A particle in a polyiamond of 23 triangles

·· ·· ·· ·· ·· ▲A ▼B ·· ·· ··
▲C ·· ▲D ▼E ▲F ▼G ▲H ▼I ▲J ▼K
▼L ▲M ▼N ▲O ▼P ▲Q ▼R ▲S ▼T ··
·· ·· ▲U ▼V ▲W ·· ·· ·· ·· ··

These equilateral triangles of side 1 are joined along their common edges. Bound the lowest eigenvalue λ₁ of the continuum −∇² with hard walls. How fast do the bounds converge?

Bounds are rounded outwards (lower ones down, upper ones up), and the tabulated levels μ are rounded down. Gaps and errors come from the printed numbers.

The area is 23√3/4, so Faber–Krahn gives λ₁ ≥ 1.824. Along the three lattice directions, chord lengths ℓ are at most (5, 4, 3) in O; (4, 4, 3) in G; (5, 4, 2) in P. Each chord costs at least π²/ℓ², |∇ψ|² is 2/3 of the three squared derivatives' sum, and no triangle, listed or not, has a smaller Σ1/ℓ² than the first, so λ₁ ≥ (2π²/3)(1/25 + 1/16 + 1/9) ≥ 1.405.

Crouzeix–Raviart functions are linear on each triangle and match only at edge midpoints. Their lowest level μ obeys μu = 16u − 4s, where s sums u over the other edges of an edge's two triangles. By Collatz–Wielandt, the largest s/u for any positive u on the 25 inner edges bounds μ from below:

edge | u | s | s/u ≤
AB | 16 | 53 | 3.313
AG | 53 | 16 + 85 + 76 = 177 | 3.340
CL | 4 | 13 | 3.250
DE | 32 | 42 + 63 = 105 | 3.282
DN | 42 | 32 + 38 + 70 = 140 | 3.334
EF | 63 | 32 + 85 + 92 = 209 | 3.318
FG | 85 | 53 + 63 + 92 + 76 = 284 | 3.342
FP | 92 | 63 + 85 + 89 + 70 = 307 | 3.337
GH | 76 | 53 + 85 + 50 + 66 = 254 | 3.343
HI | 50 | 76 + 66 + 24 = 166 | 3.320
HR | 66 | 76 + 50 + 53 + 41 = 220 | 3.334
IJ | 24 | 50 + 13 + 17 = 80 | 3.334
JK | 13 | 24 + 17 = 41 | 3.154
JT | 17 | 24 + 13 + 18 = 55 | 3.236
LM | 13 | 4 + 38 = 42 | 3.231
MN | 38 | 42 + 13 + 70 = 125 | 3.290
NO | 70 | 42 + 38 + 89 + 65 = 234 | 3.343
OP | 89 | 92 + 70 + 65 + 70 = 297 | 3.338
OV | 65 | 70 + 89 + 28 + 28 = 215 | 3.308
PQ | 70 | 92 + 89 + 53 = 234 | 3.343
QR | 53 | 66 + 70 + 41 = 177 | 3.340
RS | 41 | 66 + 53 + 18 = 137 | 3.342
ST | 18 | 17 + 41 = 58 | 3.223
UV | 28 | 65 + 28 = 93 | 3.322
VW | 28 | 65 + 28 = 93 | 3.322

So μ ≥ 16 − 4×117/35 = 92/35, from NO and PQ. Liu's bound 1/λ₁ ≤ 1/μ + (0.1893h)² allows for what such functions miss on triangles of side h. With h = 1 it gives λ₁ ≥ 2.402. From above, take a continuous piecewise linear ψ with these values on the lattice with h = 1/2, where dots lie on the wall:

                         ·   ·   ·
                       ·   1   ·
     ·       ·   ·   ·   7   ·   ·   ·   ·   ·
   ·   ·   ·   7  12  15  15  11   7   3   ·
 ·   0   ·   7  15  19  20  17  12   6   ·
   ·   1   4   9  13  14  13  10   6   ·
     ·   ·   ·   5   ·   ·   ·   ·   ·
           ·   1   1   ·
         ·   ·   ·   ·   ·

With Σψ² = 3171 and Σψψ′ = 7445 over neighbouring pairs, λ₁ ≤ 32(9513 − 7445)/(9513 + 7445) ≤ 3.903. On finer meshes, the same two methods give:

h | edges | μ | lower | upper | gap/upper | time
1/2 | 119 | 3.13909 | 3.0532 | 3.8915 | 22% | 7 ms
1/4 | 514 | 3.3223 | 3.2977 | 3.5934 | 8.2% | 10 ms
1/8 | 2132 | 3.3936 | 3.3871 | 3.4974 | 3.2% | 30 ms
1/16 | 8680 | 3.42189 | 3.42025 | 3.46323 | 1.2% | 0.3 s (also bounding λ₂ to λ₅)

Given λ₂ ≥ 5.4 from the last mesh, Lehmann–Goerisch with 2397 quartic functions narrows this to 3.44143 ≤ λ₁ ≤ 3.44170.

Against λ₁ ≈ 3.44157, halving h divides the lower bound's error by 2.70, 2.64 and 2.55 in turn, and the upper bound's by 2.96, 2.72 and 2.58. The widest corners are 300°, where ψ grows as r^(3/5), so the factor should tend to 2^(6/5) = 2.30 rather than 4.